Quantum bond vibrations in a C₁₆H₁₂ skeleton with one five-membered ring, one six-membered ring and one seven-membered ring

In a Su–Schrieffer–Heeger model without Coulomb terms, 16 π electrons in all, each of spin ½, move on 16 carbon atoms, bonded along 1–2–3–4–5–6–7–8–9–10–1, 2–8, 6–11–12–13–14–15–16–11. The one-electron matrix h has −t on each of the 18 bonds, and each t is the coordinate of its own untruncated oscillator, with the potential (t − 1)²/κ and the quantum ω. In units of an unstrained bond's hopping, κ = 0.4 and ω = 0.05. Enclose the ground energy E, counted from the free oscillators' zero-point energy.

Bounds are rounded outwards (lower ones down, upper ones up), and both terms of a bond's energy are rounded so as to lower it. The tables' gaps come from the printed numbers.

At t = 1, det(x + h) = (x − 1)²(x + 1)(x¹³ + x¹² − 16x¹¹ − 16x¹⁰ + 96x⁹ + 94x⁸ − 268x⁷ − 250x⁶ + 349x⁵ + 299x⁴ − 181x³ − 135x² + 24x + 16). The occupied Hückel levels are −2.375, −2.129, −1.680, −1.421, −1.000, −1.000, −0.841, −0.432, which before rounding give −21.760. A Lewis structure that doubles 1–10, 2–3, 4–5, 6–7, 8–9, 11–16, 12–13, 14–15, at t = 1.4, gives E ≤ −8·2.4 = −19.2.

At any geometry the electrons' energy is at least −tr|X|, with X = h − μ, and tr|X| ≤ tr(A + XA⁻¹X)/2 for every matrix A > 0. That is quadratic in the t's, so H lies above a set of softened harmonic oscillators. For μ = 0 and a diagonal A, each atom adds −A/2. A bond gains −ct², with c the mean of 1/A on its two atoms, and its ground energy is −c/(1 − κc) + (ω/2)(√(1 − κc) − 1).
A = 1.9, as in McClelland's bound, gives E ≥ −16·0.95 − 18(0.6667 + 0.0028) = −27.251. Better, take A = 1.8 on the twelve atoms with two bonds and 2.2 on the four atoms with three bonds:
eight bonds of type 2–2: c = 5/9, 1 − κc = 7/9, energy −0.7143 − 0.003
eight bonds of type 2–3: c = 50/99, 1 − κc = 79/99, energy −0.633 − 0.0027
two bonds of type 3–3: c = 5/11, 1 − κc = 9/11, energy −0.5556 − 0.0024
So E ≥ −(12·1.8 + 4·2.2)/2 − 8·0.7173 − 8·0.6357 − 2·0.558 = −27.14.

From above, relaxing the bonds to t = 1 + κp, with p the bond order, moves the levels to −2.92, −2.64, −2.10, −1.78, −1.27, −1.25, −1.05, −0.56, at an elastic cost of 2.687. From the unrounded levels, that determinant gives E ≤ −24.442, and mixing in states with one phonon and one electron–hole pair gives E ≤ −24.462 (20 ms). The unrounded levels' HOMO–LUMO gap goes from 0.828 to 1.063. The tables give upper minus lower bound relative to the upper bound's gain over Hückel, here 2.702. The choice A = |X|, with μ at the Fermi level, makes the inequality exact at one geometry. At the relaxed one its diagonal is 1.57, 1.91, 1.57, 1.65, 1.57, 1.91, 1.53, 1.92, 1.56, 1.66, 1.95, 1.64, 1.69, 1.67, 1.69, 1.64. The first two rows are worked above, and each later bound is a separate certificate with a full matrix A.
A | E ≥ | gap
a number | −27.251 | 103%
by number of bonds | −27.14 | 99%
|X| with every t ≈ 1.24 | −24.535 | 2.7%
|X| at the relaxed geometry | −24.520 | 2.1%
optimized (60 ms) | −24.520 | 2.1%

At the relaxed geometry the comparison potential touches the true one and is convex, so for classical nuclei that geometry is the global minimum (to 10⁻⁶ in energy). The optimized A leaves frequencies of 0.74 to 0.90 times ω. Against the determinant it loses 0.078, 0.53% of that in the potential's minimum and 99.47% in zero-point energy, while the phonon admixture gains 0.020. Uncertified:
bonds | Hückel p | relaxed t | mean t in the lower bound
1–2, 2–3, 5–6, 8–9 | 0.59 | 1.24 | 1.24
1–10, 4–5 | 0.65 | 1.26 | 1.26
2–8 | 0.40 | 1.15 | 1.15
3–4, 9–10, 13–14, 14–15 | 0.66 | 1.26 | 1.26
6–7, 11–12, 11–16 | 0.61 | 1.25 | 1.25
6–11 | 0.38 | 1.14 | 1.14
7–8 | 0.60 | 1.24 | 1.24
12–13, 15–16 | 0.68 | 1.27 | 1.27

one change | range of relaxed t | E ≥, relaxed A | E ≥, optimized A | E ≤ | gap
ω = 0.03 | as above | −24.489 | −24.489 | −24.454 | 1.3%
ω = 0.3 | as above | −24.905 | −24.891 | −24.548 | 12%
ω = 0.5 | as above | −25.213 | −25.178 | −24.604 | 20%
ω = 1 | as above | −25.983 | −25.859 | −24.715 | 39%
κ = 0.1 | 1.04 to 1.07 | −22.451 | −22.451 | −22.435 | 2.4%
κ = 0.2 | 1.07 to 1.14 | −23.141 | −23.141 | −23.111 | 2.2%
κ = 0.3 | 1.11 to 1.20 | −23.831 | −23.831 | −23.786 | 2.2%
κ = 1.2 | 1.37 to 1.81 | −30.027 | −30.023 | −29.872 | 1.9%
κ = 1.5 | 1.44 to 2.01 | unstable | −32.097 | −31.903 | 1.9%